A particle in a convex triangle

The vertices are A(0, 0), B(5, 1) and C(0, 4). Bound the lowest eigenvalue λ of the continuum −∇² with hard walls.

Bounds are rounded outwards (lower ones down, upper ones up), and mean energies are rounded up. Gaps come from the printed bounds.

Each side has a linear function d that vanishes on it, and a point's distance from it is d/|∇d|.

side | function | length | value at (3/2, 3/2) | length/distance
AB | d₁ = 5y − x | √26 | 6 | 13/3
BC | d₂ = 20 − 3x − 5y | √34 | 8 | 17/4
CA | d₃ = x | 4 | 3/2 | 8/3

The area is S = 10, the perimeter P = 14.930, and the last column adds up to Q = 11.250. As d₁ + d₂ + 4d₃ = 20, the inradius is R ≤ 20/(√26 + √34 + 4) ≤ 1.340. With j = 2.4048255… the first zero of J₀, the classical inequalities for convex regions give:

name | inequality | bound
Hersch | λ ≥ (π/2R)² | 1.374
Makai | λ ≥ (πP/4S)² | 1.374
Faber–Krahn | λ ≥ πj²/S | 1.816
Pólya–Szegő | λ ≤ j²Q/2S | 3.254
Pólya | λ ≤ (πP/2S)² | 5.500

Next, |∇ψ|² = (9/20)(∂xψ + ∂yψ)² + (2/35)(2∂xψ − 3∂yψ)² + (1/28)(3∂xψ − ∂yψ)². The longest chords in these directions are (5/2)×(1, 1) (between A and (5/2, 5/2)), (20/17)×(2, −3) (between C and (40/17, 8/17)) and (5/3)×(3, −1) (between B and (0, 8/3)). On a chord t×v, the squared derivative along v costs at least π²/t², so λ ≥ π²(9/125 + 289/7000 + 9/700) ≥ 1.244.

Barta's bound is the infimum of −∇²φ/φ for a positive φ. With φ = d₁ d₂ d₃ that ratio is

44/(d₁d₂) + 2/(d₁d₃) + 6/(d₂d₃).

Exact Bernstein coefficients on 19 triangles show it to be at least 1.6. At (1.3, 1.6), where d = (6.7, 8.1, 1.3), it is 1.610. This bound is below Faber–Krahn's.

Crouzeix–Raviart elements prove λ₂ ≥ 4.88, so Temple's bound is mean − variance/(4.88 − mean). The trial states are d₁d₂d₃ times a polynomial. The mean energy and variance below belong to the polynomial that is best for Temple, and Rayleigh's upper bound has its own.

degree | terms | mean | variance | Temple | Rayleigh | gap/Rayleigh | time
0 | 1 | 2.661 | 3.886 | 0.909 | 2.661 | 66% | 5 ms
1 | 3 | 2.5336 | 2.28 | 1.561 | 2.533 | 38% | 6 ms
2 | 6 | 2.439 | 0.2124 | 2.351 | 2.407 | 2.3% | 8 ms
4 | 15 | 2.3993 | 0.01935 | 2.3914 | 2.3928 | 0.059% | 20 ms
6 | 28 | 2.3926913 | 0.000402 | 2.392529 | 2.392614 | 0.0036% | 20 ms
8 | 45 | 2.392613 | 6.1×10⁻⁵ | 2.392588 | 2.392613 | 0.0010% | 40 ms

Lehmann–Goerisch with 286 quintic finite-element functions gives 2.39261182 ≤ λ ≤ 2.39261211.